Γ₈⊗t₂ Jahn–Teller model: which of two sectors lies lower

An electronic quartet is coupled to three degenerate vibrations aᵢ through Hermitian 4×4 matrices with ΓᵢΓₖ + ΓₖΓᵢ = 2δᵢₖ. Their number of quanta, N = Σaᵢ†aᵢ, has no cut-off, and in units of one quantum
H = N + 0.4ΣᵢΓᵢ(aᵢ + aᵢ†).
E₁ is the lowest energy among the states that H connects to a state with no quanta, and E₂ the same for a state of one quantum that ΣΓᵢaᵢ annihilates. Enclose E₂ − E₁.

Bounds, which may include a small safety margin, are rounded outwards (lower ones down, upper ones up), and pivots are rounded down. Gaps come from the printed numbers.

First sector. With A = ΣΓᵢaᵢ, anticommutation gives AA† + A†A = 2N + 3. So repeated A† generates a chain from N = 0, along which A†A takes the values 0, 3, 2, 5, 4, …. In this chain d(n) = ⟨n|H|n⟩ and β(n) = ⟨n−1|H|n⟩², counting sites from 0.
d(2j) = 2j, β(2j) = 0.16(2j).
d(2j+1) = 2j + 1, β(2j+1) = 0.16(2j+3).
Thus d = 0, 1, 2, 3, 4, 5, 6, 7, … and β = 0, 0.48, 0.32, 0.8, 0.64, 1.12, 0.96, 1.44, ….

Second sector. The other chain is built likewise from N = 1, along which A†A takes the values 0, 5, 2, 7, 4, ….
d(2j) = 2j + 1, β(2j) = 0.16(2j).
d(2j+1) = 2j + 2, β(2j+1) = 0.16(2j+5).
Thus d = 1, 2, 3, 4, 5, 6, 7, 8, … and β = 0, 0.8, 0.32, 1.12, 0.64, 1.44, 0.96, 1.76, ….

In the first sector, ψ = (20, −11, 3, −1) has Σψ² = 531 and Σdψ² = 121 + 18 + 3 = 142, and the links subtract 2(220√0.48 + 33√0.32 + 3√0.8) ≥ 347.54, so ⟨H⟩ ≤ (142 − 347.54)/531 ≤ −0.387. For any weight q > 0, a link can lower the energy by at most qψ(n)² + (β/q)ψ(n−1)², by a completed square. So H ≥ diag R, with R(n) = d(n) − q(n) − β(n+1)/q(n+1) and q(0) = 0. In the second sector, q(2j) = 0.8(2j) and q(2j+1) = 0.4(2j+5) give
R(2j) = 2j + 1 − 0.8(2j) − 0.4 = 0.4j + 0.6,
R(2j+1) = 2j + 2 − 0.4(2j+5) − 0.2 = 1.2j − 0.2.
Beyond site 3, R(n) ≥ R(4) = 1.4 ≥ x = 0.435, so there the pivots of H − x, eliminated inwards by p(n) = d(n) − x − β(n+1)/p(n+1), are at least q(n). From q(4) = 3.2, rounding down:
p(3): 3.565 − 0.64/3.2 → 3.365
p(2): 2.565 − 1.12/3.365 → 2.232
p(1): 1.565 − 0.32/2.232 → 1.421
p(0): 0.565 − 0.8/1.421 → 0.002
All are positive, so E₂ ≥ 0.435 > −0.387 ≥ E₁.

Conversely, for E₂, ψ = (20, −13, 3, −1) has Σψ² = 579 and Σdψ² = 400 + 338 + 27 + 4 = 769, and the links subtract 2(260√0.8 + 39√0.32 + 3√1.12) ≥ 515.57, so ⟨H⟩ ≤ (769 − 515.57)/579 ≤ 0.438. For E₁, q(2j) = 0.8(2j) and q(2j+1) = 0.625(2j+3) give
R(2j) = 2j − 0.8(2j) − 0.256 = 0.4j − 0.256,
R(2j+1) = 2j + 1 − 0.625(2j+3) − 0.2 = 0.75j − 1.075.
Beyond site 3, R(n) ≥ R(5) = 0.425 ≥ x = −0.389, and from q(4) = 3.2:
p(3): 3.389 − 0.64/3.2 → 3.189
p(2): 2.389 − 0.8/3.189 → 2.138
p(1): 1.389 − 0.32/2.138 → 1.239
p(0): 0.389 − 0.48/1.239 → 0.001
Hence 0.822 ≤ E₂ − E₁ ≤ 0.438 + 0.389 = 0.827.

With more digits, and the two gaps' sum relative to the splitting of about 0.824:
last site kept | E₁ | E₂ | both gaps/splitting | decided | time
1 | [−0.401, −0.354] | [0.420, 0.476] | 0.13 | yes | 6 ms
2 | [−0.3879, −0.3840] | [0.4353, 0.4418] | 0.013 | yes | 5 ms
3 | [−0.38774, −0.38748] | [0.43659, 0.43693] | 7.3e-4 | yes | 6 ms
4 | [−0.387674, −0.387662] | [0.436674, 0.436698] | 4.4e-5 | yes | 7 ms
So 0.824336 ≤ E₂ − E₁ ≤ 0.824372 from the last row, against 1 without the coupling. The last row's upper states have ⟨N⟩ ≈ 0.271, against ⟨N⟩ ≈ 1.32 (uncertified).

With the couplings scaled by λ:
λ | E₂ − E₁
0.25 | [0.981, 0.982]
0.5 | [0.936, 0.937]
0.75 | [0.880, 0.881]
1 | [0.824, 0.825]
1.25 | [0.769, 0.770]
1.5 | [0.716, 0.717]
2 | [0.616, 0.617]